A particle in a polyiamond of 35 triangles

·· ·· ▲A ▼B ▲C ▼D ▲E ·· ··
▼F ▲G ▼H ▲I ▼J ▲K ▼L ▲M ▼N
▲O ▼P ▲Q ▼R ▲S ▼T ▲U ▼V ▲W
▼X ▲Y ▼Z ▲a ▼b ·· ▼c ▲d ▼e
·· ▼f ▲g ·· ·· ·· ▲h ▼i ··

These equilateral triangles of side 1 are joined along their common edges. Bound the lowest eigenvalue λ₁ of the continuum −∇² with hard walls. Then enclose the next levels.

Bounds are rounded outwards (lower ones down, upper ones up), and the tabulated levels μ are rounded down. Gaps and ratios come from the printed bounds.

The area is 35√3/4, so Faber–Krahn gives λ₁ ≥ 1.198. Along the three lattice directions, chord lengths ℓ are at most (5, 5, 5) in J; (5, 5, 4) in K and T; (5, 4, 4) in L. Each chord costs at least π²/ℓ², |∇ψ|² is 2/3 of the three squared derivatives' sum, and no triangle, listed or not, has a smaller Σ1/ℓ² than the first, so λ₁ ≥ (2π²/3)(1/25 + 1/25 + 1/25) ≥ 0.7895.

Crouzeix–Raviart functions are linear on each triangle and match only at edge midpoints. Their lowest level μ obeys μu = 16u − 4s, where s sums u over the other edges of an edge's two triangles. By Collatz–Wielandt, the largest s/u for any positive u on the 42 inner edges bounds μ from below:

edge | u | s | s/u ≤
AB | 20 | 40 + 32 = 72 | 3.600
AH | 40 | 20 + 52 + 73 = 145 | 3.625
BC | 32 | 20 + 32 + 64 = 116 | 3.625
CD | 32 | 32 + 64 + 19 = 115 | 3.594
CJ | 64 | 32 + 32 + 85 + 82 = 231 | 3.610
DE | 19 | 32 + 37 = 69 | 3.632
EL | 37 | 19 + 68 + 47 = 134 | 3.622
FG | 28 | 52 + 48 = 100 | 3.572
GH | 52 | 40 + 28 + 48 + 73 = 189 | 3.635
GP | 48 | 28 + 52 + 34 + 60 = 174 | 3.625
HI | 73 | 40 + 52 + 85 + 88 = 265 | 3.631
IJ | 85 | 64 + 73 + 88 + 82 = 307 | 3.612
IR | 88 | 73 + 85 + 79 + 81 = 318 | 3.614
JK | 82 | 64 + 85 + 68 + 81 = 298 | 3.635
KL | 68 | 37 + 82 + 81 + 47 = 247 | 3.633
KT | 81 | 82 + 68 + 77 + 67 = 294 | 3.630
LM | 47 | 37 + 68 + 24 + 40 = 169 | 3.596
MN | 24 | 47 + 40 = 87 | 3.625
MV | 40 | 47 + 24 + 47 + 27 = 145 | 3.625
OP | 34 | 48 + 15 + 60 = 123 | 3.618
OX | 15 | 34 + 18 = 52 | 3.467
PQ | 60 | 48 + 34 + 79 + 57 = 218 | 3.634
QR | 79 | 88 + 60 + 57 + 81 = 286 | 3.621
QZ | 57 | 60 + 79 + 34 + 32 = 205 | 3.597
RS | 81 | 88 + 79 + 77 + 50 = 294 | 3.630
ST | 77 | 81 + 81 + 50 + 67 = 279 | 3.624
Sb | 50 | 81 + 77 + 23 = 181 | 3.620
TU | 67 | 81 + 77 + 47 + 36 = 241 | 3.598
UV | 47 | 40 + 67 + 36 + 27 = 170 | 3.618
Uc | 36 | 67 + 47 + 15 = 129 | 3.584
VW | 27 | 40 + 47 + 11 = 98 | 3.630
We | 11 | 27 + 10 = 37 | 3.364
XY | 18 | 15 + 34 + 16 = 65 | 3.612
YZ | 34 | 57 + 18 + 16 + 32 = 123 | 3.618
Yf | 16 | 18 + 34 + 5 = 57 | 3.563
Za | 32 | 57 + 34 + 23 = 114 | 3.563
ab | 23 | 50 + 32 = 82 | 3.566
cd | 15 | 36 + 10 + 8 = 54 | 3.600
de | 10 | 11 + 15 + 8 = 34 | 3.400
di | 8 | 15 + 10 + 3 = 28 | 3.500
fg | 5 | 16 | 3.200
hi | 3 | 8 | 2.667

So μ ≥ 16 − 4×189/52 = 19/13, from GH. Liu's bound 1/λ₁ ≤ 1/μ + (0.1893h)² allows for what such functions miss on triangles of side h. With h = 1 it gives λ₁ ≥ 1.388. From above, take a continuous piecewise linear ψ with these values on the lattice with h = 1/2, where dots lie on the wall:

             ·   ·   ·   ·   ·
           ·   6   8   8   5   ·
 ·   ·   ·   9  14  15  13   7   ·   ·   ·
   ·   4  10  17  19  18  14   8   3   ·
     ·   9  16  20  20  16  12   6   ·
   ·   6  13  17  17  14  10   7   4   ·
 ·   4   9  12  13   9   ·   4   4   2   ·
   ·   4   6   7   5   ·   ·   2   2   ·
     ·   2   ·   ·   ·       ·   1   ·
       ·   0   ·           ·   0   ·
         ·   ·   ·       ·   ·   ·

With Σψ² = 5651 and Σψψ′ = 15037 over neighbouring pairs, λ₁ ≤ 32(16953 − 15037)/(16953 + 15037) ≤ 1.917. On finer meshes, the same two methods give:

h | edges | μ | lower | upper | gap/upper | time
1/2 | 189 | 1.673 | 1.648 | 1.904 | 13% | 10 ms
1/4 | 798 | 1.731 | 1.724 | 1.815 | 5.0% | 20 ms
1/8 | 3276 | 1.753 | 1.751 | 1.786 | 2.0% | 50 ms
1/16 | 13272 | 1.7625 | 1.762 | 1.776 | 0.79% | 1.0 s (also bounding λ₂ to λ₉)

The finest mesh also proves λ₂ ≥ ρ = 3.35. For a normalized trial state u of energy Λ < ρ and a field σ with div σ = −Λu, let η² = ∫|σ − ∇u|². Lehmann–Goerisch gives 1/λ₁ ≤ 1/Λ + ρη²/(Λ²(ρ − Λ)).

degree | triangles | η² | lower | upper Λ | gap/upper | time
2 | 140 | 0.024 | 1.736 | 1.786 | 2.8% | 20 ms
4 | 140 | 0.0058 | 1.759 | 1.7722 | 0.74% | 20 ms
2 | 288, graded | 0.0034 | 1.7644 | 1.7716 | 0.41% | 20 ms
4 | 436, graded | 2.8×10⁻⁵ | 1.768498 | 1.768558 | 0.0034% | 70 ms

With λ₆ ≥ 7.96 and five trial states of degree 4, the matrix form of the same bound gives:

level | Liu, h = 1/16 | lower | upper | upper over λ₁'s
2 | 3.351 | 3.36199 | 3.36212 | 1.90
3 | 4.575 | 4.58874 | 4.58896 | 2.59
4 | 6.210 | 6.22612 | 6.22639 | 3.52
5 | 6.514 | 6.53804 | 6.53890 | 3.70